Shooting with a truncated series for a linear potential in two dimensions

(a) A particle in two dimensions has H = −∇² + V with V = r (ħ²/2m = 1). E₀ is its lowest energy with angular momentum ℓ = 2. Enclose E₀ with a few terms of a Taylor series.
(b) As in (a), with ℓ = 3.

(a) Writing ψ = r²e^(2iθ)f(r) makes f a radial function in 6 dimensions, with ∇²f = f″ + 5f′/r and weight r⁵.

Solve (H − E)Pφ = 0 by a series P = Σcₙrⁿ with c₀ = 1, and cut it off, leaving (H − E)Pφ = Rφ. If P > 0 and R ≥ 0, Barta's inequality gives E₀ ≥ E. If R ≤ 0 up to a first zero of P, then Pφ cut off there is a trial state, and E₀ ≤ E.

With E = 18/5 and φ = e^(−3r/2), n(n + 4)cₙ = (3n + 9/2)cₙ₋₁ − (117/20)cₙ₋₂ + cₙ₋₃. So c₁ = (15/2)/5 = 3/2 and c₂ = (63/4 − 117/20)/12 = 33/40. Stopping there,
  P = 33r²/40 + 3r/2 + 1 > 0
  R = 33r³/40 − 2661r²/800 + 269r/80 = (33/40)r(r − 887/440)² + 6893r/704000 ≥ 0
so E₀ ≥ 18/5 = 3.6.

With E = 21/5 and φ = e^(−3r/2), n(n + 4)cₙ = (3n + 9/2)cₙ₋₁ − (129/20)cₙ₋₂ + cₙ₋₃. So c₁ = (15/2)/5 = 3/2, c₂ = (63/4 − 129/20)/12 = 31/40, c₃ = (837/80 − 387/40 + 1)/21 = 143/1680 and c₄ = (1573/1120 − 3999/800 + 3/2)/32 = −733/11200. Stopping there,
  P(6) = 1 + 9 + 279/10 + 1287/70 − 59373/700 < 0
  −R = 733r⁵/11200 − 340871r⁴/672000 + 941r³/896 = (733/11200)r³(r − 4)² + 1567r⁴/96000 + 69r³/22400 ≥ 0 up to r = 6
so E₀ ≤ 21/5 = 4.2.

So 3.60 ≤ E₀ ≤ 4.20, a gap of 16% of the height above the bottom of the well. Numerically (uncertified) E₀ ≈ 3.818. On the same scale the lower bound misses it by 5.7%, and the upper by 10%.

(b) Writing ψ = r³e^(3iθ)f(r) makes f a radial function in 8 dimensions, with ∇²f = f″ + 7f′/r and weight r⁷.

With E = 17/4 and φ = e^(−3r/2), n(n + 6)cₙ = (3n + 15/2)cₙ₋₁ − (13/2)cₙ₋₂ + cₙ₋₃. So c₁ = (21/2)/7 = 3/2 and c₂ = (81/4 − 13/2)/16 = 55/64. Stopping there,
  P = 55r²/64 + 3r/2 + 1 > 0
  R = 55r³/64 − 523r²/128 + 695r/128 = (55/64)r(r − 523/220)² + 32271r/56320 ≥ 0
so E₀ ≥ 17/4 = 4.25.

With E = 11/2 and φ = e^(−3r/2), n(n + 6)cₙ = (3n + 15/2)cₙ₋₁ − (31/4)cₙ₋₂ + cₙ₋₃. So c₁ = (21/2)/7 = 3/2, c₂ = (81/4 − 31/4)/16 = 25/32, c₃ = (825/64 − 93/8 + 1)/27 = 145/1728 and c₄ = (1885/1152 − 775/128 + 3/2)/40 = −1681/23040. Stopping there,
  P(6) = 1 + 9 + 225/8 + 145/8 − 15129/160 < 0
  −R = 1681r⁵/23040 − 179533r⁴/276480 + 41767r³/27648 = (1681/23040)r³(r − 9/2)² + 403r⁴/55296 + 9187r³/276480 ≥ 0 up to r = 6
so E₀ ≤ 11/2 = 5.5.

So 4.25 ≤ E₀ ≤ 5.50, a gap of 27% of the height above the bottom of the well. Numerically (uncertified) E₀ ≈ 4.658. On the same scale the lower bound misses it by 8.8%, and the upper by 18%.